Is Seidl's plan optimal for three electrons with a softened Coulomb repulsion?

On a continuous line, the unit cells from x = 0 to 9 have constant densities ρ = A 0.5, B 0.7, C 0.5, D 0.4, E 0.3, F 0.2, G 0.2, H 0.1, J 0.1. Pairs at distance d repel with w = 1/√(d² + 9). V is the least mean repulsion of any plan, a joint distribution of the 3 positions with density ρ.

Bounds on V are rounded outwards (lower ones down, upper ones up), and percentages come from the printed numbers. Numbers after “at least” are rounded down, and those after “within” up, as is the constant κ.

With ∫xρ = 9.3 and ∫x²ρ = 43.40, the mean d² of a pair is at most (43.40 − 86.49/3) ≈ 14.6, which would need a fixed centre of mass. As w is falling and convex in d², V ≥ 0.617.

The running totals of ρ are 0.5, 1.2, 1.7, 2.1, 2.4, 2.6, 2.8, 2.9, 3. Seidl's plan puts particles where they reach t, t + 1 and t + 2, for t uniform in (0, 1), moving linearly through
t | positions | repulsion, at the unrounded positions
0 | 0, 1.71, 3.75 | 0.773
0.1 | 0.2, 1.86, 4 | 0.770
0.2 | 0.4, 2, 4.33 | 0.759
0.4 | 0.8, 2.4, 5 | 0.740
0.5 | 1, 2.6, 5.5 | 0.719
0.6 | 1.14, 2.8, 6 | 0.695
0.7 | 1.29, 3, 6.5 | 0.673
0.8 | 1.43, 3.25, 7 | 0.651
0.9 | 1.57, 3.5, 8 | 0.606
1 | 1.71, 3.75, 9 | 0.568
Integrating over t gives V ≤ 0.7031018. The plan would be optimal if w were convex in d, but w is concave below d ≈ 2.12. The tangent at d = 3.82 stays under w down to 0, and using it on that stretch makes w convex and gives V ≥ 0.6858392. The two differ because neighbours come within 1.60.

A plan on cell centres becomes a continuous one, with the same distances, when all particles slide together across their cells. This one gives V ≤ 0.7057:
probability | cells | d | repulsion, rounded
0.3 | ACE | 2, 4, 2 | 0.2774 + 0.2000 + 0.2774 = 0.7548
0.1 | ACG | 2, 6, 4 | 0.2774 + 0.1491 + 0.2000 = 0.6265
0.1 | ADD | 3, 3, 0 | 0.2357 + 0.2357 + 0.3333 = 0.8047
0.2 | BBF | 0, 4, 4 | 0.3333 + 0.2000 + 0.2000 = 0.7333
0.1 | BCG | 1, 5, 4 | 0.3162 + 0.1715 + 0.2000 = 0.6877
0.1 | BDH | 2, 6, 4 | 0.2774 + 0.1491 + 0.2000 = 0.6265
0.1 | BDJ | 2, 7, 5 | 0.2774 + 0.1313 + 0.1715 = 0.5802

For a lower bound, take any plan and round each coordinate up or down at random, independently and without bias, to a mesh of spacing h. That adds a variance of h²/6 on average, so if w″ ≤ κ the repulsion rises by at most κh²/6 for each pair, or κh²/2 in all. Here w″ peaks at d² = 13.5, and κ = 0.0075 suffices. Whatever the plan, each cell's weight goes equally to its ends, giving node occupations m. So for any potential u on the nodes, the rounded plan costs at least the mesh bound, Σmu + min(repulsion − Σu), minimized over all their configurations. For h = 1, with an optimal u rounded:
x = 0, 1, 2, 3, 4, 5, 6, 7, 8, 9: m = 0.25, 0.6, 0.6, 0.45, 0.35, 0.25, 0.2, 0.15, 0.1, 0.05; u = 0.1844, 0.2518, 0.2978, 0.2951, 0.2765, 0.2063, 0.1417, 0.0836, 0.0373, 0
Rounded down, Σmu is 0.70161 and the minimum is −0.00408, with particles at 1, 3 and 7.

Finer meshes, with upper bounds from sliding plans across cells of side h (the best of which stands for V in gap/V), give
h | nodes | mesh bound | κh²/2, rounded up | V ≥ | V ≤ | gap/V | time
1 | 10 | 0.6975 | 0.0038 | 0.6937 | 0.7057 | 1.7% | 0.01 s
1/2 | 19 | 0.69978 | 0.00094 | 0.69884 | 0.70165 | 0.40% | <0.01 s
1/4 | 37 | 0.70044 | 0.00024 | 0.70020 | 0.70095 | 0.11% | 0.01 s
1/8 | 73 | 0.700605 | 0.000059 | 0.700546 | 0.700758 | 0.030% | 0.05 s
1/16 | 145 | 0.700657 | 0.000015 | 0.700642 | 0.700696 | 0.0077% | 0.2 s
1/32 | 289 | 0.7006714 | 0.0000037 | 0.7006677 | 0.7006805 | 0.0018% | 2 s

In the finest mesh plan, particles can coincide, and the centre of mass has variance 0.45, against 0.70 in Seidl's. A particle's mean distance to its nearest neighbour, by its cell, is (uncertified)
cell | A | B | C | D | E | F | G | H | J
Seidl's plan | 1.62 | 1.75 | 1.62 | 1.93 | 2.39 | 2.90 | 3.49 | 4.13 | 4.88
mesh plan | 2.17 | 0.97 | 1.65 | 1.21 | 2.14 | 3.62 | 3.79 | 4.34 | 5.09

The best of these bounds are 0.7006677 ≤ V ≤ 0.7006805, so Seidl's plan is too high by at least 0.34%. Changing the range in w = 1/√(d² + s), and taking the better of the mesh h = 1/16 and the bounds from Seidl's plan:
s | V ≥ | V ≤ | Seidl's plan | which is
1 | 1.0409 | 1.0410 | 1.0410 | optimal, as the tangent at d = 1.28 leaves w unchanged at all its distances
4 | 0.855390 | 0.855511 | 0.855749 | too high by at least 0.027%
25 | 0.49925 | 0.49927 | 0.50379 | too high by at least 0.90%
81 | 0.30989 | 0.30990 | 0.31182 | too high by at least 0.61%